Weighted clusters for the spin-1/2 XXZ model on the triangle-decorated square lattice, J = (−1, −1), Δ = −1.5

Spins 1/2 sit on the infinite square lattice with an extra site joined to both ends of every bond. Its 2D cell has three sites (A, B1, B2), and A(1,0) is A shifted by (1,0) cells. Each cell's six bonds form two symmetry classes:
class 1, J₁ = −1: A–A(1,0), A–A(0,1) (original bonds, making a connected net)
class 2, J₂ = −1: A–B1, A–B1(0,1), A–B2, A–B2(1,0) (making a connected net)
H = Σ J (SˣᵢSˣⱼ + SʸᵢSʸⱼ + Δ SᶻᵢSᶻⱼ) counts each bond once, with Δ = −1.5 and ħ = 1. Bound the ground-state energy per site, e.

Bounds are rounded outwards (lower ones down, upper ones up). Gaps and percentages come from the printed numbers.

Let t₁, t₂ be the means of ⟨SˣSˣ + SʸSʸ⟩ over each class and z₁, z₂ those of ⟨SᶻSᶻ⟩ over each class. Then e = −(2/3)t₁ − (4/3)t₂ + z₁ + 2z₂. One bond splits by its total Sᶻ, with levels −0.875, 0.125, 0.375. Term by term, e ≥ −2 × 0.875 = −1.7500.

Any state bounds e from above. These repeat a unit along the given cell vectors, perhaps with commuting or disjoint gates on top, so that interval arithmetic can evaluate them on the infinite lattice.
optimized unit | repeated by | e ≤
three unentangled spins | (1,0) (0,1) | −0.5 + 10⁻⁶
three spins with 6 commuting gates exp(−iθSᶻSᶻ), one a bond, in local axes | (1,0) (0,1) | −0.6422
one 12-site cluster | (2,0) (0,2) | −0.6067
one 12-site cluster joined by two 4-site gates | (2,0) (1,−2) | −0.6445

For Anderson's cluster bound, spread one cell's total couplings, −2 for t₁, −4 for t₂, 3 for z₁ and 6 for z₂, over the matching terms in a cluster, to make an operator W. Averaged over its symmetry copies, ⟨W⟩ = 3e in the ground state, so e ≥ λ/3 for its lowest eigenvalue λ. The weights can be tuned, and other terms added with weights that cancel over equivalent places, since neither changes that average. These are six of 50 clusters tried with tuned weights, each the best trade-off of bound and simplicity in its size range, except III, picked as a weaker contrast:
I, A with four of its eight neighbours: A, B2, A(−1,0), B1, B1(0,1)
II, A with six of its eight neighbours: A, B2, A(−1,0), B2(1,0), A(1,0), B1, B1(0,1)
III, a class-1 square with four of its 20 neighbours: A, A(1,0), A(1,1), A(0,1), B1(0,1), B2(1,0), B1(1,1), B2(1,1)
IV, A with its eight neighbours: A, B1, B2, B1(0,1), B2(1,0), A(1,0), A(−1,0), A(0,1), A(0,−1)
V, A with its eight neighbours and two further sites: A, B2, A(−1,0), B2(1,0), A(1,0), B1, B1(0,1), A(0,1), A(0,−1), A(−1,1), A(−1,−1)
VI, B1 with its two neighbours and ten further sites: B1, A(0,−1), A, B1(0,−1), A(0,−2), B1(0,1), B2, B2(1,0), A(1,0), A(−1,0), A(0,1), A(1,−1), A(−1,−1)

The table has certified lower bounds on e, with the number of free weights in brackets. The gap is from a row's best bound to the best trial state's energy, relative to that energy's magnitude, 0.6445.
cluster | sites | bonds by class | equal weights | tuned weights | added pair terms | added four-site terms | gap | seconds
I | 5 | 1+4 | −0.8818 | −0.8245 (4) | none free | none free | 28% | <0.1
II | 7 | 2+6 | −0.8084 | −0.7103 (4) | −0.7097 (6) | −0.7095 (14) | 10% | 0.5
III | 8 | 4+8 | −0.8023 | none free | none free | none free | 24% | 0.3
IV | 9 | 4+8 | −0.8141 | −0.6762 (2) | none free | none free | 4.9% | 0.9
V | 11 | 8+8 | −0.8490 | −0.6761 (18) | −0.6715 (48) | not run | 4.2% | 14
VI | 13 | 9+10 | −0.8340 | −0.6753 (24) | −0.6650 (72) | not run | 3.2% | 60
On VI, tuned weights close 84% of the gap from −0.8340 and added pair terms 5.4%. The 7 sites of II beat the 8 of III by 0.0928.

Number the sites of IV from 1 to 9. Each row's terms share its weight evenly.
for | terms | equal weight | mean in a ground state of that W | tuned weight
t₁ | 1–6, 1–7, 1–8, 1–9 | −2 | 0.223 | −2
t₂ | 1–2, 1–3, 1–4, 1–5 | −2 | 0.223 | −4.8
t₂ | 2–9, 3–7, 4–8, 5–6 | −2 | 0.426 | 0.8
z₁ | 1–6, 1–7, 1–8, 1–9 | 3 | −0.029 | 3
z₂ | 1–2, 1–3, 1–4, 1–5 | 3 | −0.029 | 4.4
z₂ | 2–9, 3–7, 4–8, 5–6 | 3 | −0.176 | 1.6
Equal weights let z₂ be −0.176 on 2–9 but −0.029 on the equivalent 1–2. Tuning gives these two terms the weights 0.40 and 1.1, and both means become −0.054 in a mixture of the tuned W's lowest states. For total Sᶻ = 1/2, 3/2, 5/2, 7/2, 9/2, W's lowest levels are −2.0286, −2.0181, −1.9887, −1.9299, 2.2500. With these rounded weights, interval Cholesky factorization proves W ≥ −2.0287, so e ≥ −0.6763. The table's −0.6762 comes from a separate certificate, with the weights tuned to seven decimals.

The best lower bound is the table's entry for VI with added pair terms, whose certificate isn't printed. So −0.6650 ≤ e ≤ −0.6445, which is 0.1445 to 0.1650 below the unentangled state's −0.5. Diagonalizing 15 sites with periods (2,−1) (1,2) gives an uncertified −0.6612.
uncertified mean | optimum of cluster VI | best trial state | difference × coefficient in e
t₁ | 0.2245 | 0.2041 | 0.0136
t₂ | 0.2815 | 0.2708 | 0.0143
z₁ | −0.0257 | −0.0211 | 0.0046
z₂ | −0.0571 | −0.0631 | −0.0120
The last column adds up to 0.0205, which is cluster VI's gap.

Retuning cluster V, without added terms, at other values of Δ gives these bounds, beside its uncertified means:
Δ | e ≥ | t₁ | t₂ | z₁ | z₂
−3 | −0.8504 | 0.15 | 0.24 | −0.03 | −0.09
−2.5 | −0.7809 | 0.17 | 0.25 | −0.03 | −0.08
−2 | −0.7214 | 0.21 | 0.28 | −0.03 | −0.06
−1 | −0.6354 | 0.25 | 0.29 | −0.02 | −0.05
−0.5 | −0.5966 | 0.26 | 0.29 | −0.02 | −0.05
0.5 | −0.5272 | 0.27 | 0.28 | −0.02 | −0.03
Used as a trial state at another Δ, the original ground state has energy e + (−(2/3)z₁ − (4/3)z₂)(Δ + 1.5), which can't be below that row's bound. Since e ≤ −0.6445, Δ = 0.5 gives (2/3)z₁ + (4/3)z₂ ≤ (−0.5272 + 0.6445)/(−2) ≤ −0.058 and Δ = −2.5 gives (2/3)z₁ + (4/3)z₂ ≥ (−0.7809 + 0.6445)/1 ≥ −0.137.